The monomer–dimer gas on a three-dimensional net with coordination 3, 5 and 6

The infinite net has sites A, B and C in each cell (r₁,r₂,r₃). The bonds are A–A(0,1,0), A–B, A–B(0,−1,0), A–C(0,0,−1), B–B(0,1,0), B–C, B–C(1,0,0) and their translates, where a bare letter means cell 0. Dimers cover bonds, no two sharing a site, with activity z = 1/2. Bound the pressure p = lim (ln Z)/N per site.

Bounds are rounded outwards (lower ones down, upper ones up). Gaps and percentages come from the printed numbers.

By Heilmann–Lieb the matching polynomial's roots are real, with squares x ≤ 4(6 − 1) = 20. So p is the mean of g(x) = ½ ln(1 + (1/2)x), whose derivatives alternate in sign. By Godsil, ⟨xᵏ⟩ counts closed walks of length 2k on the tree of self-avoiding paths.

From A, the paths of 1, 2, … steps number 5, 20, 72, 254, 912, and the closed walks of 2, 4, … steps 5, 5² + 2×4 + 2×5 + 2 = 45, 5³ + 2×5×20 + 2×4² + 2×5² + 2² + 72 = 483, then 5633 and 68921.
From B, the paths of 1, 2, … steps number 6, 22, 76, 276, 990, and the closed walks of 2, 4, … steps 6, 6² + 2×4 + 2×5 + 2×2 = 58, 6³ + 2×6×22 + 2×4² + 2×5² + 2×2² + 76 = 646, then 7706 and 95740.
From C, the paths of 1, 2, … steps number 3, 14, 58, 196, 690, and the closed walks of 2, 4, … steps 3, 3² + 4 + 2×5 = 23, 3³ + 2×3×14 + 4² + 2×5² + 58 = 235, then 2707 and 33153.
With two rings of 3 bonds per cell, the mean first departs from that on the tree of all non-reversing paths at k = 3: 1376/3 − 6×2/3 = 1364/3.

For k = 0, 1, …, the moments mₖ = ⟨xᵏ⟩ begin 1, 14/3, 42, 1364/3, 16046/3, 65938, 837836, 32627336/3. The means of (20 − x)xᵏ begin 46/3, 154/3, 1156/3, 11234/3, 123106/3, 480924.

A Gauss, Radau or Lobatto rule replaces the spectrum by a few weighted nodes with the same moments up to order K, fixing none, one or both ends of x's range as nodes. The others are the roots of a polynomial that is orthogonal under the weight which vanishes at those ends. The rule integrates a Hermite interpolant of g, whose remainder has one sign, so rules with a node at 0 give lower bounds and the others upper bounds.
K = 1: Lobatto gives (23/30) g(0) + (7/30) g(20), so p ≥ 0.279.
   Gauss gives g(14/3), so p ≤ 0.602.
K = 2: Radau gives (13/27) g(0) + (14/27) g(9), so p ≥ 0.441.
   Radau gives 0.9208 g(77/23) + (91/1149) g(20) ≈ 0.453 + 0.095, so p ≤ 0.548.
K = 3: Lobatto gives (491/1156) g(0) + 0.5474 g(578/77) + (161/5772) g(20) ≈ 0 + 0.427 + 0.033, so p ≥ 0.460.
   Gauss, from the roots of 91x² − 1164x + 1610, gives 0.6794 g(1.578) + 0.3206 g(11.21) ≈ 0.198 + 0.303, so p ≤ 0.501.
K = 4: Radau, from the roots of 161x² − 2639x + 8065, gives 0.3114 g(0) + 0.4625 g(4.063) + 0.2261 g(12.33) ≈ 0 + 0.256 + 0.223, so p ≥ 0.479.
   Radau, from the roots of 1473x² − 16937x + 19685, gives 0.6323 g(1.312) + 0.3584 g(10.19) + 0.009297 g(20) ≈ 0.1595 + 0.3239 + 0.0111, so p ≤ 0.495.
K = 5: Lobatto, from the roots of 19685x² − 298591x + 805389, gives 0.2860 g(0) + 0.4520 g(3.509) + 0.2589 g(11.66) + 0.003098 g(20) ≈ 0 + 0.2290 + 0.2487 + 0.0037, so p ≥ 0.4814.
   Gauss, from the roots of 7535x³ − 151957x² + 741343x − 503320, gives 0.50770 g(0.80711) + 0.323016 g(6.37252) + 0.16928 g(12.987) ≈ 0.0861 + 0.2312 + 0.1705, so p ≤ 0.4878.
K = 6: Radau, from the roots of 62915x³ − 1506829x² + 10091671x − 16126420, gives 0.2303 g(0) + 0.3963 g(2.329) + 0.24277 g(8.1976) + 0.1306 g(13.42) ≈ 0 + 0.1530 + 0.1977 + 0.1334, so p ≥ 0.4841.
   Radau, from the roots of 3455185x³ − 65324531x² + 289862249x − 172590800, gives 0.4768 g(0.7025) + 0.3255 g(5.675) + 0.19664 g(12.528) + 0.001041 g(20) ≈ 0.0718 + 0.2189 + 0.1950 + 0.0012, so p ≤ 0.4869.

Gaps are relative to the last row's midpoint, p ≈ 0.485, and some odd K are skipped.
K | p ≥ | p ≤ | gap/p
6 | 0.4841 | 0.4869 | 0.58%
7 | 0.4845 | 0.4858 | 0.27%
8 | 0.48506 | 0.48557 | 0.11%
10 | 0.485231 | 0.485330 | 0.020%
12 | 0.485263 | 0.485284 | 0.0043%
These rules and 12 exact moments took 1 s. The Mayer series begins 7/6 − 21/8 + 341/36 − 8023/192 ≈ −33.77, with growing terms. At K = 8, knowing only x ≤ 40 gives p ≤ 0.48566, and having no ceiling p ≤ 0.48573, which multiply the gap by 1.2 and 1.3.

The covered share of the sites is ρ = ⟨zx/(1 + zx)⟩. Its derivatives in x alternate too, and the rules without the top node are Padé approximants. These are the first few.
ρ ≤ 14z/(3 + 14z) = 0.7000
ρ ≥ 14z/(3 + 27z) ≥ 0.4242
ρ ≤ (1274z + 4830z²)/(273 + 3492z + 4830z²) ≤ 0.5717
ρ ≥ (2254z + 16660z²)/(483 + 7917z + 24195z²) ≥ 0.5044
ρ ≤ (105490z + 1177988z² + 1509960z³)/(22605 + 455871z + 2224029z² + 1509960z³) ≤ 0.5386
K = 12 gives 0.52752 ≤ ρ ≤ 0.52771. The Bethe approximation, which ignores rings, gives p ≈ 0.48593, and that lies 0.13% of p above the upper bound.